Barta bounds for the 5fπ level of NeN¹⁶⁺ at R = 1.5

An electron in ℝ³ has H = −½Δ − 10/r_A − 7/r_B in atomic units, with A and B fixed 1.5 apart. With ξ = (r_A+r_B)/1.5 and η = (r_B−r_A)/1.5, 5fπ is ρe^(iφ)f(ξ)g(η), in cylindrical ρ and φ, where f has one node and g has 2 nodes. We enclose its energy E without any integral.

Bounds are rounded outwards (lower ones down, upper ones up). Gaps come from the printed bounds.

For E = −(8/9)p², 2r_Ar_B(H−E) acts on fg as the sum of
X = −(ξ²−1)∂² − 4ξ∂ + p²(ξ²−1) − 25.5ξ and Y = −(1−η²)∂² + 4η∂ + p²(1−η²) − 4.5η.
X's second eigenvalue α and Y's third β grow with p and cancel at 5fπ, so α + β ≥ 0 at some p proves E ≥ −(8/9)p². Barta's inequality, applied between the nodes, keeps them within the ranges of Xf/f and Yg/g for trial functions with the right numbers of nodes. These ratios have poles unless Xf and Yg vanish at the nodes.

From below, take p = 2.64, t = (ξ−1)/(ξ+1) in [0,1), and f = (ξ+1)^(2.83) e^(−2.64ξ)h(t). Then Xf/f has the term (5.28×4.83 − 25.5)ξ ≥ 0.0024, and the rest is −20.6024 − 10.8389t − [t(1−t)²h″ + (2 − 6.9t − 5.66t²)h′]/h. Put h = (t−0.254)exp(∫v dt) with v ≈ 0.4165, which makes Xf vanish at 0.254. That makes the rest
−13.5615 − 1.0237t + 1.8716t² − 0.1735t³,
whose turning and end values are −13.5615 at t = 0, −13.7052 at 0.28 and −12.8871 at 1. Adding the ξ term's 0.0024, α ≥ −13.703.
Put g = (η+0.33)(η−0.62)exp(∫v dη) with v = ℓ + (η+0.33)(η−0.62)(−0.08), where ℓ ≈ 0.5377 + 0.6839η has the least degree that makes Yg vanish at −0.33 and 0.62. Then Yg/g = 6.9696 − 4.5η − 6.9696η² − (1−η²)(1.0140 + 0.6235η + 0.4113η² − 0.1131η³ + 0.0064η⁴) + 4η(0.5540 + 0.7071η − 0.08η²) − (−8.2046 − 2.8673η − 2.7819η² + 0.32η³), the last bracket coming from differentiating the factor (η+0.33)(η−0.62). That is
14.1602 − 0.0401η − 0.7566η² + 0.0966η³ + 0.4049η⁴ − 0.1131η⁵ + 0.0064η⁶,
whose turning and end values are 13.8715 at η = −1, 13.8488 at −0.90, 14.1607 at −0.03 and 13.7583 at 1. So β ≥ 13.758, α + β ≥ 0.055, and E ≥ −(8/9)(2.64)² ≥ −6.196. Here and below, coefficients are shown rounded, but each step and value uses the exact ones.

From above, take p = 2.6, and f = (ξ+1)^(2.9) e^(−2.6ξ)h(t). Then Xf/f has the term (5.2×4.9 − 25.5)ξ ≤ −0.02, and the rest is −20.88 − 11.31t − [t(1−t)²h″ + (2 − 6.6t − 5.8t²)h′]/h. Put h = (t−0.26)exp(∫v dt) with v ≈ 0.3796, which makes Xf vanish at 0.26. That makes the rest
−13.9468 − 1.8281t + 1.7305t² − 0.1441t³,
whose turning and end values are −13.9468 at t = 0, −14.4533 at 0.57 and −14.1885 at 1. Adding the ξ term's −0.02, α ≤ −13.966.
Put g = (η+0.33)(η−0.62)exp(∫v dη) with v = ℓ + (η+0.33)(η−0.62)(−0.1), where ℓ ≈ 0.5377 + 0.6839η has the least degree that makes Yg vanish at −0.33 and 0.62. Then Yg/g = 6.76 − 4.5η − 6.76η² − (1−η²)(1.0244 + 0.5957η + 0.3966η² − 0.1426η³ + 0.01η⁴) + 4η(0.5581 + 0.7129η − 0.1η²) − (−8.1930 − 2.9473η − 2.7935η² + 0.4η³)
= 13.9286 + 0.0840η − 0.4871η² − 0.0617η³ + 0.3866η⁴ − 0.1426η⁵ + 0.01η⁶,
whose turning and end values are 13.9584 at η = −1, 13.7700 at −0.69, 13.9323 at 0.09 and 13.7178 at 1. So β ≤ 13.959, α + β ≤ −0.007, and E ≤ −(8/9)(2.6)² ≤ −6.00.

At p = 2.64, α's floor −13.703 becomes −16.70 with the node 0.254 at 0.244 and −14.54 with the node 0.254 at 0.264. At p = 2.64, β's floor 13.758 becomes 13.19 with the node −0.33 at −0.38, 12.16 with the node −0.33 at −0.28, 10.33 with the node 0.62 at 0.57, 12.31 with the node 0.62 at 0.67 and 13.52 without the coefficient −0.08. Without (ξ+1)^(2.83), Xf/f would fall like −14.94ξ and give no bound.

Tuning p, the nodes and the polynomials in the two exponents, of the listed degrees in t and η, gives these bounds on E. It starts from a fit to the finite-difference results below. The slack is how far the floors lie under α and β at the true p.
degrees | lower | upper | gap/(−E) | slack under α, β | time
1, 2 | −6.18 | −6.01 | 2.8% | 0.06, 0.2 | 80 ms
1, 3 | −6.15 | −6.04 | 1.8% | 0.06, 0.05 | 0.1 s
2, 4 | −6.1256 | −6.1169 | 0.14% | 0.01, 0.008 | 90 ms
2, 5 | −6.1241 | −6.1196 | 0.074% | 0.01, 0.002 | 0.1 s
3, 6 | −6.12090 | −6.12047 | 0.0070% | 0.0001, 0.0003 | 0.1 s
4, 8 | −6.120809 | −6.120793 | 0.00026% | 2×10⁻⁵, 1×10⁻⁵ | 0.1 s

Finite differences, uncertified, give E ≈ −6.12080 and α = −β ≈ −13.90, with f vanishing at t ≈ 0.257 and g vanishing at η ≈ −0.333 and 0.623.